A Delsarte–Yudin test of the axes through an eigenspace embedding of the Sylvester graph as a ground state of −ln r on ℝP⁸

N = 36 undirected axes in ℝ⁹ act as classical particles. Two at an angle θ have the distance r = sin θ. The energy E sums −ln r over all 630 pairs, and E₀ is its minimum. The candidate is the axes through the vertices of the Sylvester graph, which is distance-regular with intersection array {5, 4, 2; 1, 1, 4}, projected on the eigenspace −3 of its adjacency matrix and normalized.

Bounds are rounded outwards (lower ones down, upper ones up). Unlike other decimals, differences from a bound (also as percentages) use its printed value.

A vertex has 5, 20, 10 others at graph distances 1, 2, 3. The eigenvalue equation for the inner products t_i at distance i reads 5t₁ = −3, 1 + 4t₂ = −3t₁, t₁ + 2t₂ + 2t₃ = −3t₂, so they are −3/5, 1/5, −1/5. Their squares sum to 4 over all vertices, which confirms the dimension 36/4 = 9. For axes these inner products are squared.

With t = cos²θ, a pair has f(t) = −½ ln(1 − t). The zonal polynomials of ℝP⁸ are P₁ = (9t − 1)/8, P₂ = (143t² − 66t + 3)/80, P₃ = (221t³ − 195t² + 39t − 1)/64, … Decimals are calculated from unrounded values, and then rounded.
t | partners n | f | P₁ | P₂ | P₃
1/25 | 30 | 0.020411 | −2/25 | 23/3125 | 64/15625
9/25 | 5 | 0.22314 | 7/25 | −87/3125 | −469/15625
So E/N = ½ Σ n f = 0.86402. The candidate's structure factors S_k = 1 + Σ n P_k are S₁ = 0, S₂ = 676/625, S₃ = 608/625, so it's a 1-design. Any configuration's S_k are sums of squares, and for h = Σ c_k P_k,
2E/N = 36c₀ − h(1) + Σ n (f − h) + Σ_(k≥1) c_k S_k.
A bound needs h ≤ f and c₁, c₂, … ≥ 0.

Interpolating f at its own 1/25, 1/25, 9/25, 9/25 gives Newton coefficients 0.020411, 0.52083, 0.35221, 0.34184, and h = 0.065938 + 0.60006 P₁ + 0.28163 P₂ + 0.098996 P₃. It proves E₀/N ≥ 0.6635, and misses the candidate by (c₂S₂ + c₃S₃)/2 ≈ 0.20.

With S₁ = 0 the 35 partners have the mean t = 3/35, so Jensen's inequality suggests a tangent there. At t = 3/35, f = 0.044806 and f′ = 0.54688, so the tangent is h = 0.058695 + 0.48611 P₁. The slack f − h = (t − 3/35)² f⁽²⁾(ξ)/2 is nonnegative, like every derivative of f. Hence E₀/N ≥ (36c₀ − h(1))/2 ≈ (36 × 0.058695 − 0.54481)/2, and
0.7841 ≤ E₀/N ≤ 0.8641.

These bounds differ by 0.0800, which is 27% of the 0.298 saved over random positions. Of the slack, 11.4% comes from t = 1/25 and 88.6% from t = 9/25. The candidate is not a ground state: numerical descent reaches a verified E/N ≤ 0.7897, which is below the candidate's E/N by 0.0743, or 93% of the gap. So 0.7841 ≤ E₀/N ≤ 0.7897.